Seven strictly correlated electrons in a row of four Gaussian dots

On a continuous line, the density ρ is a sum of normalized peaks, with weights 1 for exp(−2x²), 2 for exp(−(x − 3)²), 3 for exp(−0.25(x − 6)²) and 1 for exp(−(x − 10)²). Pairs at distance d repel with w = 1/d. V is the least mean repulsion of any plan, a joint distribution of the seven positions with density ρ.

Bounds on the repulsion are rounded outwards (lower ones down, upper ones up). Gaps come from the printed numbers.

Let N(x) be the mean number to the left of x. For falling, convex w, Seidl's plan is optimal (Colombo, De Pascale and Di Marino): draw t uniformly from (0, 1), and put the electrons where N(x) = t, t + 1, t + 2, t + 3, t + 4, t + 5 and t + 6. It keeps the count in every interval as steady as whole numbers allow. Here the electrons' territories meet at x = 1.16, 2.96, 3.90, 5.39, 6.61 and 8.90.

To bound its energy, cut t into K equal slices. Since w is convex, a pair's mean repulsion in a slice is at least w at its mean distance (Jensen), and at most the chord of w there, drawn across all distances that the positions' ranges allow (w at the least, if they are unbounded). For K = 5, with the chords from unrounded positions:
t | ranges of the positions | mean positions | repulsion ≥ | ≤
0 to 0.2 | −∞ to −0.42, 1.16 to 2.08, 2.96 to 3.12, 3.90 to 4.18, 5.39 to 5.64, 6.61 to 6.88, 8.90 to 9.46 | −0.70, 1.76, 3.04, 4.03, 5.52, 6.74, 9.21 | 7.67 | 8.28
0.2 to 0.4 | −0.42 to −0.13, 2.08 to 2.38, 3.12 to 3.29, 4.18 to 4.50, 5.64 to 5.88, 6.88 to 7.19, 9.46 to 9.84 | −0.27, 2.24, 3.21, 4.34, 5.76, 7.03, 9.66 | 7.82 | 8.05
0.4 to 0.6 | −0.13 to 0.13, 2.38 to 2.60, 3.29 to 3.47, 4.50 to 4.83, 5.88 to 6.12, 7.19 to 7.57, 9.84 to 10.19 | 0.00, 2.50, 3.38, 4.67, 6.00, 7.37, 10.01 | 7.75 | 7.96
0.6 to 0.8 | 0.13 to 0.42, 2.60 to 2.79, 3.47 to 3.66, 4.83 to 5.12, 6.12 to 6.36, 7.57 to 8.11, 10.19 to 10.60 | 0.266, 2.698, 3.563, 4.977, 6.238, 7.820, 10.382 | 7.58 | 7.79
0.8 to 1 | 0.42 to 1.16, 2.79 to 2.96, 3.66 to 3.90, 5.12 to 5.39, 6.36 to 6.61, 8.11 to 8.90, 10.60 to ∞ | 0.680, 2.874, 3.776, 5.259, 6.482, 8.499, 10.993 | 7.31 | 7.79

Averaging over the slices, with the last upper bound standing for V in gap/V:
K | V ≥ | V ≤ | gap/V | time
1 | 7.55 | no bound | – | 0.03 s
2 | 7.60 | 9.88 | 30% | 0.04 s
5 | 7.626 | 7.974 | 4.6% | 0.09 s
20 | 7.6406 | 7.6673 | 0.35% | 0.3 s
100 | 7.64148 | 7.64331 | 0.024% | 2 s
500 | 7.641542 | 7.641731 | 0.0025% | 8 s

The dual certificate is the Kantorovich potential u, whose slope at x is the leftward force from the other electrons when one is at x. With u(−∞) = 0, uncertified and from unrounded positions:
x | ρ | N(x) | the others | u′ | u
−1 | 0.11 | 0.023 | 1.4, 3.0, 3.9, 5.4, 6.6, 9.0 | 0.33 | 1.30
0 | 0.80 | 0.500 | 2.5, 3.4, 4.7, 6.0, 7.4, 10.0 | 0.35 | 1.64
1 | 0.13 | 0.983 | 2.9, 3.9, 5.4, 6.6, 8.8, 11.5 | 0.50 | 2.04
2 | 0.43 | 1.164 | −0.5, 3.1, 4.1, 5.6, 6.8, 9.4 | 1.04 | 2.68
3 | 1.2 | 2.051 | −0.8, 1.6, 4.0, 5.5, 6.7, 9.1 | 0.76 | 4.02
4 | 0.73 | 3.079 | −0.7, 1.7, 3.0, 5.5, 6.7, 9.2 | −0.67 | 3.58
5 | 0.68 | 3.715 | 0.3, 2.7, 3.6, 6.3, 7.8, 10.4 | 0.06 | 3.31
6 | 0.85 | 4.500 | 0.0, 2.5, 3.4, 4.7, 7.4, 10.0 | −0.22 | 3.32
7 | 0.66 | 5.281 | −0.3, 2.2, 3.2, 4.3, 5.7, 9.6 | −0.75 | 2.74
8 | 0.32 | 5.766 | 0.4, 2.8, 3.6, 5.1, 6.3, 10.5 | −0.42 | 2.14
9 | 0.30 | 6.028 | −1.0, 1.4, 3.0, 3.9, 5.4, 6.6 | −0.35 | 1.84
10 | 0.58 | 6.493 | 0.0, 2.5, 3.4, 4.7, 6.0, 7.4 | −0.29 | 1.53
11 | 0.21 | 6.921 | 0.7, 2.9, 3.8, 5.3, 6.5, 8.6 | −0.30 | 1.23

Moving the peaks, with their shapes fixed (K = 200):
centres | V ≥ | V ≤
0, 1.5, 3, 5 | 12.9563 | 12.9582
0, 2.25, 4.5, 7.5 | 9.61123 | 9.61211
0, 4.5, 9, 15 | 5.69972 | 5.70049
0, 6, 12, 20 | 4.8468 | 4.8480